Frustration among eleven commuting Pauli strings on five qubits

Each site has a spin ½ with Pauli matrices X, Y, Z, and a string is a product of these. Using the relations among its commuting terms, find the lowest eigenvalue E₀ of
  (a) H = −2X₁Y₂ + 5X₄Y₅ − 4Y₁Z₂X₃ − 2X₁Z₃X₄ − 4X₁Z₃Y₅ − 5Y₂Z₃X₄ − 3Y₂Z₃Y₅ − 2X₃Z₄X₅ − 5X₃Y₄Z₅ − 2Z₁Z₂Y₃X₄ − 5X₁Y₃Z₄Z₅
  (b) H = −Y₁Y₂ − Y₄Y₅ − X₁Z₂Z₃ − Y₁Y₃Y₄ − Z₃X₄X₅ − Z₃Z₄Z₅ − X₁X₂X₃Y₅ − Y₁Y₂Y₄Y₅ + Z₁X₂X₄X₅ + X₁Z₂Z₄Z₅ + Y₁X₃Z₄X₅
  (c) H = −3Y₁Y₂ − 4X₄Y₅ − 5Z₁Z₂X₃ + 2Y₁Z₃X₄ − 4Y₂Z₃Y₅ − 3X₃Z₄Z₅ − 5Z₁X₂Y₃X₄ + 3X₁Z₂Y₃Y₅ − 4X₁X₂Z₄Z₅ + 3Y₁Y₃Z₄X₅ − 5Y₂Y₃Z₄X₅

(a) Give each string the sign that H favours: g₁ = X₁Y₂, g₂ = −X₄Y₅, g₃ = Y₁Z₂X₃, g₄ = X₁Z₃X₄, g₅ = X₁Z₃Y₅, g₆ = Y₂Z₃X₄, g₇ = Y₂Z₃Y₅, g₈ = X₃Z₄X₅, g₉ = X₃Y₄Z₅, g₁₀ = Z₁Z₂Y₃X₄, g₁₁ = X₁Y₃Z₄Z₅. With the projectors uₖ = (1 − gₖ)/2,
  H = −39 + 4u₁ + 10u₂ + 8u₃ + 4u₄ + 8u₅ + 10u₆ + 6u₇ + 4u₈ + 10u₉ + 4u₁₀ + 10u₁₁.

Where a product is −1, at least one factor is −1. Among the frustrated products are
  g₂g₆g₇ = (−Y₂Z₃Y₅)(Y₂Z₃Y₅) = −1, so u₂ + u₆ + u₇ ≥ 1
  g₃g₄g₁₀ = (−Z₁Z₂Y₃X₄)(Z₁Z₂Y₃X₄) = −1, so u₃ + u₄ + u₁₀ ≥ 1
  g₁g₂g₅g₆ = (−X₁Y₂X₄Y₅)(X₁Z₃Y₅)(Y₂Z₃X₄) = (−Y₂Z₃X₄)(Y₂Z₃X₄) = −1, so u₁ + u₂ + u₅ + u₆ ≥ 1
With weights 6, 4 and 4 they add up to 4u₁ + 10u₂ + 4u₃ + 4u₄ + 4u₅ + 10u₆ + 6u₇ + 4u₁₀ ≥ 14. No coefficient exceeds H's, so E₀ ≥ −39 + 14 = −25.

The strings g₁, g₂, g₃, g₄ and g₈ are independent, so some state has g₁ = g₂ = g₃ = g₈ = 1, g₄ = −1. In it
  g₅ = −g₂g₄ = 1
  g₆ = g₁g₄ = −1
  g₇ = −g₁g₂g₄ = 1
  g₉ = g₂g₈ = 1
  g₁₀ = −g₃g₄ = 1
  g₁₁ = −g₂g₄g₈ = 1
It pays for g₄ and g₆, and has energy −39 + 4 + 10 = −25. The bounds meet, so E₀ = −25.

(b) Let g₁ = Y₁Y₂, g₂ = Y₄Y₅, g₃ = X₁Z₂Z₃, g₄ = Y₁Y₃Y₄, g₅ = Z₃X₄X₅, g₆ = Z₃Z₄Z₅, g₇ = X₁X₂X₃Y₅, g₈ = Y₁Y₂Y₄Y₅, g₉ = −Z₁X₂X₄X₅, g₁₀ = −X₁Z₂Z₄Z₅, g₁₁ = −Y₁X₃Z₄X₅. Then
  H = −11 + 2u₁ + 2u₂ + 2u₃ + 2u₄ + 2u₅ + 2u₆ + 2u₇ + 2u₈ + 2u₉ + 2u₁₀ + 2u₁₁.

Among the frustrated products are
  g₂g₅g₆ = (−Z₃Z₄Z₅)(Z₃Z₄Z₅) = −1, so u₂ + u₅ + u₆ ≥ 1
  g₃g₆g₁₀ = (X₁Z₂Z₄Z₅)(−X₁Z₂Z₄Z₅) = −1, so u₃ + u₆ + u₁₀ ≥ 1
  g₄g₅g₁₁ = (Y₁X₃Z₄X₅)(−Y₁X₃Z₄X₅) = −1, so u₄ + u₅ + u₁₁ ≥ 1
  g₈g₉g₁₀ = (X₁Z₂Z₄Z₅)(−X₁Z₂Z₄Z₅) = −1, so u₈ + u₉ + u₁₀ ≥ 1
  g₂g₇g₉g₁₁ = (X₁X₂X₃Y₄)(−Z₁X₂X₄X₅)(−Y₁X₃Z₄X₅) = (Y₁X₃Z₄X₅)(−Y₁X₃Z₄X₅) = −1, so u₂ + u₇ + u₉ + u₁₁ ≥ 1
  g₃g₄g₇g₈ = (Z₁Z₂X₃Y₄)(X₁X₂X₃Y₅)(Y₁Y₂Y₄Y₅) = (−Y₁Y₂Y₄Y₅)(Y₁Y₂Y₄Y₅) = −1, so u₃ + u₄ + u₇ + u₈ ≥ 1
With weights 1, 1, 1, 1, 1 and 1 they add up to 2u₂ + 2u₃ + 2u₄ + 2u₅ + 2u₆ + 2u₇ + 2u₈ + 2u₉ + 2u₁₀ + 2u₁₁ ≥ 6, so E₀ ≥ −11 + 6 = −5.

The strings g₁, g₂, g₃, g₄ and g₅ are independent, so some state has g₁ = g₂ = g₃ = g₄ = 1, g₅ = −1. In it
  g₆ = −g₂g₅ = 1
  g₇ = −g₁g₂g₃g₄ = −1
  g₈ = g₁g₂ = 1
  g₉ = −g₁g₃g₅ = 1
  g₁₀ = g₂g₃g₅ = −1
  g₁₁ = −g₄g₅ = 1
It pays for g₅, g₇ and g₁₀, and has energy −11 + 2 + 2 + 2 = −5. The bounds meet, so E₀ = −5.

(c) Let g₁ = Y₁Y₂, g₂ = X₄Y₅, g₃ = Z₁Z₂X₃, g₄ = −Y₁Z₃X₄, g₅ = Y₂Z₃Y₅, g₆ = X₃Z₄Z₅, g₇ = Z₁X₂Y₃X₄, g₈ = −X₁Z₂Y₃Y₅, g₉ = X₁X₂Z₄Z₅, g₁₀ = −Y₁Y₃Z₄X₅, g₁₁ = Y₂Y₃Z₄X₅. Then
  H = −41 + 6u₁ + 8u₂ + 10u₃ + 4u₄ + 8u₅ + 6u₆ + 10u₇ + 6u₈ + 8u₉ + 6u₁₀ + 10u₁₁.

Among the frustrated products are
  g₁g₁₀g₁₁ = (−Y₂Y₃Z₄X₅)(Y₂Y₃Z₄X₅) = −1, so u₁ + u₁₀ + u₁₁ ≥ 1
  g₅g₆g₁₁ = (−Y₂Y₃Z₄X₅)(Y₂Y₃Z₄X₅) = −1, so u₅ + u₆ + u₁₁ ≥ 1
  g₂g₃g₄g₈ = (Z₁Z₂X₃X₄Y₅)(−Y₁Z₃X₄)(−X₁Z₂Y₃Y₅) = (X₁Z₂Y₃Y₅)(−X₁Z₂Y₃Y₅) = −1, so u₂ + u₃ + u₄ + u₈ ≥ 1
  g₂g₃g₅g₇ = (Z₁Z₂X₃X₄Y₅)(Y₂Z₃Y₅)(Z₁X₂Y₃X₄) = (−Z₁X₂Y₃X₄)(Z₁X₂Y₃X₄) = −1, so u₂ + u₃ + u₅ + u₇ ≥ 1
  g₄g₆g₇g₉ = (−Y₁Y₃Y₄Z₅)(Z₁X₂Y₃X₄)(X₁X₂Z₄Z₅) = (−X₁X₂Z₄Z₅)(X₁X₂Z₄Z₅) = −1, so u₄ + u₆ + u₇ + u₉ ≥ 1
With weights 6, 4, 2, 4 and 2 they add up to 6u₁ + 6u₂ + 6u₃ + 4u₄ + 8u₅ + 6u₆ + 6u₇ + 2u₈ + 2u₉ + 6u₁₀ + 10u₁₁ ≥ 18, so E₀ ≥ −41 + 18 = −23.

The strings g₁, g₂, g₃, g₄ and g₆ are independent, so some state has g₁ = g₄ = −1, g₂ = g₃ = g₆ = 1. In it
  g₅ = −g₁g₂g₄ = −1
  g₇ = g₁g₃g₄ = 1
  g₈ = −g₂g₃g₄ = 1
  g₉ = −g₁g₃g₆ = 1
  g₁₀ = −g₂g₄g₆ = 1
  g₁₁ = g₁g₂g₄g₆ = 1
It pays for g₁, g₄ and g₅, and has energy −41 + 6 + 4 + 8 = −23. The bounds meet, so E₀ = −23.